A Landau-level droplet of six spin-polarized fermions at L = 24 with inverse-square repulsion: bounds from smaller clusters

Six spin-polarized fermions in the plane are restricted to one Landau level, with orbitals of angular momentum 0, 1, 2, … and total angular momentum L = 24, which leaves 26 states. A pair of relative angular momentum m (odd) has the energy V_m = 1/m, which is 1/r² in the lowest level, scaled. Bound the least interaction energy E.

Bounds are rounded outwards (lower ones down, upper ones up), the certificate's constant down, and the first term of each S(x) up. Gaps come from the printed numbers.

The energy is Σ V_m n_m, where n_m ≥ 0 is the mean number of pairs with that m, so conditions on the n_m bound it from below. The m of the 15 pairs sum to 6/2 times the part of L that isn't in the centre of mass, so Σ m n_m ≤ 6·24/2 = 72, a mean m ≤ 24/5. The optimum, on the convex hull of V_m, is n₃ = 1.5 and n₅ = 13.5, with V₃ = 1/3 and V₅ = 0.2, so E ≥ 1.5·(1/3) + 13.5·0.2 → 3.20.

The guiding-centre structure factor at wave number √x is a mean square. Averaged over directions, that says S(x) = 3 exp(x/2) + Σ n_m L_m(x) ≥ 0, with Laguerre's L_m. With the first term rounded up, that optimum has S(0.7) ≈ 4.26 + 1.5·(−0.422) + 13.5·(−0.573) ≈ −4.1. Imposing it at 19 points up to x = 5 gives 4.71, at n₁ ≈ 1.01, n₃ ≈ 9.89, n₉ ≈ 1.90 and n₁₁ ≈ 2.20 (rounded afterwards). The rounded certificate is V_m ≥ 0.9656 − 0.0946 m + 0.645 L_m(0.8) + 0.015 L_m(1) for m = 1, 3, …, 23, so E ≥ 15·0.9656 − 0.0946·72 − 0.645·4.48 − 0.015·4.95 ≥ 4.70. The unrounded certificate, which isn't printed, proves the stronger 4.71.

Clusters give another bound. Let e_k(M) be the least energy of k particles with angular momentum M. Any k of the six have the same energy per pair as the whole, and a mean internal M ≤ 24(k − 1)/5, so the lower convex hull of e_k over all M ≤ 24 bounds that energy. Only M near the mean are listed, but the hull also takes in the others, bounded by diagonalization or by the hull for k − 1.
k = 3, mean M ≤ 48/5: for M = 5 to 14, e₃ ≥ 2, 1.3, 1.3, 1.3, 0.7543, 0.7543, 0.7236, 0.55, 0.55, 0.5452. The hull rests on M = 9 and 12, so E ≥ (15/3)·[(4/5)·0.7543 + (1/5)·0.55] ≥ 3.56.
k = 4, mean M ≤ 72/5: for M = 10 to 19, e₄ ≥ 2.7362, 2.7362, 2.4621, 2.4107, 1.817, 1.817, 1.7725, 1.7541, 1.2795, 1.2795. The hull rests on M = 14 and 18, so E ≥ (15/6)·[(9/10)·1.817 + (1/10)·1.2795] ≥ 4.40.
k = 5, mean M ≤ 96/5: for M = 15 to 24, e₅ ≥ 4.5215, 4.5215, 4.2936, 3.7861, 3.7861, 3.3085, 3.3085, 2.9873, 2.9873, 2.9278. The hull rests on M = 18 and 20, so E ≥ (15/10)·[(2/5)·3.7861 + (3/5)·3.3085] ≥ 5.24.

From above, the best single configuration, in the orbitals 1, 2, 3, 5, 6, 7, has n₁, n₃, …, n₁₅ ≈ 4.42, 3.05, 2.80, 2.18, 1.36, 0.77, 0.42, 0 and, from all its unrounded n_m, E ≤ 6.57. Diagonalization gives 3.48, 4.25, 2.35, 2.04, 1.53, 0.90, 0.37, 0.08 and E ≤ 5.95.
bound | largest matrix | E ≥ | gap/5.95 | time
pairs | 1 | 3.20 | 46% | –
pairs and S(x) | 1 | 4.71 | 21% | 4 ms
k = 3 | 16 | 3.56 | 40% | 10 ms
k = 4 | 47 | 4.40 | 26% | 20 ms
k = 5 | 70 | 5.24 | 12% | 30 ms

For L = 21 to 26, the best of these methods, rerun at each L, put E in [6.12, 6.58], [5.82, 6.58], [5.53, 6.27], [5.24, 5.95], [4.96, 5.45], [4.75, 5.45].